Density-matrix conditions for catechol in the Pariser–Parr–Pople model

The molecule is C₆H₆O₂, with the SMILES Oc1ccccc1O. Its eight heavy atoms, numbered in that order, have one π orbital each, and the eight bonds are 1–2–…–8 and 2–7. The Hamiltonian is H = −t Σ hᵢⱼ + Σ εᵢnᵢ + U Σ nᵢ↑nᵢ↓ + Σ Vᵢⱼ(nᵢ − zᵢ)(nⱼ − zⱼ), where hᵢⱼ = Σσ (c†ᵢσ cⱼσ + h.c.) hops along a bond. Here t = 2.4 eV and U = 11.26 eV. The site energy εᵢ is −12 eV on oxygens 1 and 8, and 0 elsewhere. The core charge zᵢ is 2 on atoms 1 and 8, and 1 elsewhere. The geometry is idealized as flat, with bonds of 1.4 Å, regular rings and radial bonds from the rings. The last sum has each pair of atoms once. At r Å apart, Vᵢⱼ is Ohno's form U/√(1 + (Ur/14.4)²) rounded to 0.01 eV, which at the shortest distances gives 7.59 eV at 1.40 Å, 5.25 eV at 2.425 Å and 4.68 eV at 2.80 Å.

We bound E₀, the lowest energy of this finite lattice model with 10 π electrons and any spin, by minimizing ⟨H⟩ under conditions that every two-electron density matrix obeys. The dual solutions are verified in interval arithmetic.

Bounds are rounded outwards (lower ones down, upper ones up, after a tiny safety margin that can shift even round values). Gaps, gains and their percentages come from the printed numbers.

The Hückel levels are −12.593, −12.402, −4.584, −2.309, −2.094, 2.471, 2.589 and 4.923 eV, so 10 free electrons close a shell below a gap of 4.565 eV. The best determinant found gives E₀ ≤ −40.252 eV and a Lanczos vector of spin 0 over 3136 determinants gives E₀ ≤ −41.055 eV, a correlation energy of 0.803 eV.

Averaged over spin rotations and the symmetry (1↔8, 2↔7, 3↔6, 4↔5), the one- and two-electron density matrices have 580 distinct entries, which fix ⟨H⟩ and are tied by ⟨Σnᵢ⟩ = 10 and ⟨c†c(Σnᵢ − 10)⟩ = 0. Condition D asks for ⟨A†A⟩ ≥ 0 for every combination A of products cc, which gives blocks of 36 singlet and 28 triplet pairs. Alone, it lets all 45 electron pairs take the ground state of two electrons with the one-body terms divided by 9, after the products of charges are expanded. That energy is at least −7.6780 eV for a singlet and −7.6634 eV for a triplet, so E₀ ≥ 224.64 + 45×(−7.6780) = −120.8700 eV. This puts 4.39 electrons in one orbital.

Q does the same for c†c†, and G for c†c less a constant, with 64 charge and 64 spin operators. T1 and T2 ask for ⟨A†A + AA†⟩ ≥ 0 with A made of ccc or of c†cc, in which three-electron terms cancel; T2 has 512 spin-½ and 224 spin-3/2 operators. Symmetry splits the blocks further.

conditions | largest block | seconds | E₀ ≥ | gap/correlation energy
DQ | 20 | 0.6 | −48.152 | 884%
DG | 32 | 1.5 | −41.271 | 27%
DQG | 32 | 1.8 | −41.191 | 17%
DQG + T1 | 84 | 5.9 | −41.088 | 4.1%
DQG + T2 terms within a bond | 32 | 2.1 | −41.191 | 17%
DQG + T2 terms on any two atoms | 88 | 3.3 | −41.168 | 14%
DQG + T1 + T2 | 256 | 50 | −41.071 | 2.0%

The optima found violate the missing conditions by these lowest eigenvalues, for A with a unit vector of coefficients over distinct products of spin orbitals.

optimum | Q (singlet, triplet) | G (charge, spin) | T1 (spin ½, 3/2) | T2 (spin ½, 3/2)
D | −2.5, −2.5 | −14, −18 | −3.5, −3.5 | −18, −18
DQ | imposed | −2.0, −0.34 | −0.50, −0.50 | −2.0, −0.34
DG | −0.028, −0.0053 | imposed | −0.027, −0.0067 | −0.032, −0.014
DQG | imposed | imposed | −0.0084, −0.0060 | −0.014, −0.0097
DQG + T1 | imposed | imposed | imposed | −0.00096, −0.00070

A most violated T2 operator at the DQG optimum has 4%, 29% and 67% of its weight on one, two and three atoms. Of the 0.120 eV that T1 and T2 gain together, T1 alone brings 86% and T2 within bonds 0%. Taking one block out of DQG lowers its unrounded bound (in eV) by 4.232 for G's charge block, 0.257 for G's spin block, 0.057 for Q's singlets, 0.026 for D's singlets and 0.010 for Q's triplets, and by under 0.001 for D's triplets. Some of the uncertified optimal moments compare with the symmetry-averaged trial state's as follows.

moment | DQ | DQG | all five | trial state
⟨n₁⟩ | 1.869 | 1.902 | 1.902 | 1.903
⟨n₂⟩ | 1.123 | 1.031 | 1.031 | 1.031
⟨n₃⟩ | 1.008 | 1.048 | 1.048 | 1.048
⟨n₄⟩ | 1.000 | 1.019 | 1.018 | 1.018
⟨n₁↑n₁↓⟩ | 0.869 | 0.903 | 0.903 | 0.904
⟨n₂↑n₂↓⟩ | 0.123 | 0.219 | 0.224 | 0.225
⟨n₃↑n₃↓⟩ | 0.008 | 0.217 | 0.225 | 0.226
⟨n₄↑n₄↓⟩ | 0.0002 | 0.203 | 0.209 | 0.210
⟨h₁₂⟩ | 0.637 | 0.609 | 0.608 | 0.607
⟨h₂₃⟩ | 0.062 | 1.230 | 1.239 | 1.241
⟨h₂₇⟩ | 0.098 | 1.145 | 1.149 | 1.152
⟨h₃₄⟩ | 0.002 | 1.267 | 1.273 | 1.275
⟨h₄₅⟩ | 0.00008 | 1.270 | 1.279 | 1.280
⟨S₁·S₂⟩ | 0.000 | −0.028 | −0.029 | −0.029
⟨S₂·S₃⟩ | 0.000 | −0.218 | −0.209 | −0.208
⟨S₂·S₇⟩ | 0.000 | −0.188 | −0.179 | −0.179
⟨S₃·S₄⟩ | 0.000 | −0.233 | −0.222 | −0.221
natural occupation 4 | 1.000 | 1.936 | 1.940 | 1.942
natural occupation 5 | 1.000 | 1.931 | 1.936 | 1.939
natural occupation 6 | 1.000 | 0.068 | 0.063 | 0.060
natural occupation 7 | 1.000 | 0.066 | 0.062 | 0.060

As the electron number N varies, the first three rungs give these lower bounds.

N | best determinant | trial spin | E₀ ≤ | DQ | DG | DQG | last gap/correlation energy
8 | −38.210 | 0 | −39.082 | −55.601 | −39.823 | −39.444 | 42%
9 | −42.269 | 1/2 | −42.994 | −53.467 | −43.676 | −43.302 | 42%
10 | −40.252 | 0 | −41.055 | −48.152 | −41.271 | −41.191 | 17%
11 | −28.589 | 1/2 | −29.252 | −33.616 | −29.968 | −29.582 | 50%
12 | −10.409 | 1 | −10.917 | −13.423 | −11.720 | −11.194 | 55%